Cutting a 12-site piece of the square lattice into fragments: lower bounds in the attractive Hubbard model

The sites, with one orbital each, lie on a square grid:

     1   2
 3   4   5   6
 7   8   9  10
    11  12

The 16 nearest-neighbour bonds are 1–2, 3–4–5–6, 7–8–9–10, 11–12, 1–4, 2–5, 3–7, 4–8, 5–9, 6–10, 8–11 and 9–12. The Hamiltonian is H = −t Σ hᵢⱼ + U Σ nᵢ↑nᵢ↓, where hᵢⱼ = Σσ (c†ᵢσ cⱼσ + h.c.) hops along a bond. Here t = 1 and U = −2, so energies are in units of t.

We bound E₀, the lowest energy of this finite lattice model with 12 electrons, using interacting pieces of at most six sites.

Bounds are rounded outwards (lower ones down, upper ones up). Gaps and percentages come from the printed numbers.

From above, the best determinant found gives −22.046 and a Lanczos vector of spin 0 over 853,776 determinants gives E₀ ≤ −22.529, with a hopping energy of −14.1. For a lower bound, put xᵢ = nᵢ − 1 and qᵢ = xᵢ²/2. Since Σxᵢ = 0, the on-site terms equal −2Σqᵢ. If H is cut into pieces, E₀ is at least the sum of their lowest eigenvalues, each taken over all electron numbers N and spins S (Anderson's bound).

Start with the bonds. Each term is shared equally among those of the 16 pieces that contain it. Like pieces share a row.

piece | how many | N, S | energy ≥
−h₁₂ − (q₁ + q₂) | 4 | 2, 0 | −2.5616
−h₁₄ − q₁ − (1/2)q₄ | 8 | 2, 0 | −2.4099
−h₄₅ − (1/2)(q₄ + q₅) | 4 | 2, 0 | −2.2656

So E₀ ≥ −4×2.5616 − 8×2.4099 − 4×2.2656 = −38.5880. The pieces' ground states disagree: ⟨q₄⟩ is 0.281 in {4, 5} but 0.296 in {3, 4} (the symmetry-averaged trial state has 0.336). Moving a little of a term to the piece where it contributes the higher energy raises the sum.

The next table tunes the shares, then adds a free-electron piece that spans the whole graph (its minimum is −Σ|one-electron levels|), and then lets overlapping pieces trade terms Sᵢ·Sⱼ, xᵢxⱼ and longer hops that cancel in the sum.

pieces | how many | sites in each | equal | tuned | free piece | trades | gap/hopping energy | seconds
bonds | 16 | 2 | −38.59 | −38.56 | −26.03 | −26.03 | 25% | 0.3
stars (a site and its neighbours) | 12 | 3–5 | −27.48 | −25.98 | −24.61 | −24.59 | 15% | 1
connected triples | 32 | 3 | −30.74 | −29.45 | −25.02 | −25.02 | 18% | 1.0
squares | 5 | 4 | −25.66 | −24.33 | −24.07 | −24.07 | 11% | 0.5
connected sets of four | 65 | 4 | −30.60 | −24.33 | −24.07 | −23.94 | 10% | 4.1
fused squares (joined in pairs where they share a bond) | 4 | 6 | −26.77 | −23.91 | −23.82 | −23.67 | 8.1% | 4.2

For the fused squares, the three steps remove 67%, 2% and 4% of the equal shares' gap.

Here is a whole certificate on the fused squares, with the shares from the column “trades” rounded. Copies are images under the symmetries of H. A piece's slack is its mean in the symmetry-averaged trial state less its bound.

piece | copies | N, S | energy ≥ | slack
−0.85h₁₂ − 0.76(h₁₄ + h₂₅) − 0.09(h₁₉ + h₂₈) − 0.63h₄₅ − 0.1(h₄₈ + h₅₉) − 0.02h₈₉ − 2(q₁ + q₂) − 1.01(q₄ + q₅) + 0.01(q₈ + q₉) − 0.05x₄x₅ + 0.03(x₄x₈ + x₅x₉) − 0.01x₈x₉ − 0.56S₄·S₅ + 0.28(S₄·S₈ + S₅·S₉) | 4 | 6, 0 | −5.136 | 0.226
−0.15(h₁₂ + h₃₇ + h₄₅ + h₄₈ + h₅₉ + h₆,₁₀ + h₈₉ + h₁₁,₁₂) − 0.24(h₁₄ + h₂₅ + h₃₄ + h₅₆ + h₇₈ + h₈,₁₁ + h₉,₁₀ + h₉,₁₂) + 0.09(h₁₉ + h₂₈ + h₃₉ + h₄,₁₀ + h₄,₁₂ + h₅₇ + h₅,₁₁ + h₆₈) | 1 | free | −3.161 | 0.272

So E₀ ≥ −4×5.136 − 3.161 = −23.705. The slacks of all copies add up to 1.176, which is this certificate's gap, and 77% of that lies in the piece on {1, 2, 4, 5, 8, 9} and its images. The best entry in the table of all the cuts gives −23.67 ≤ E₀ ≤ −22.529.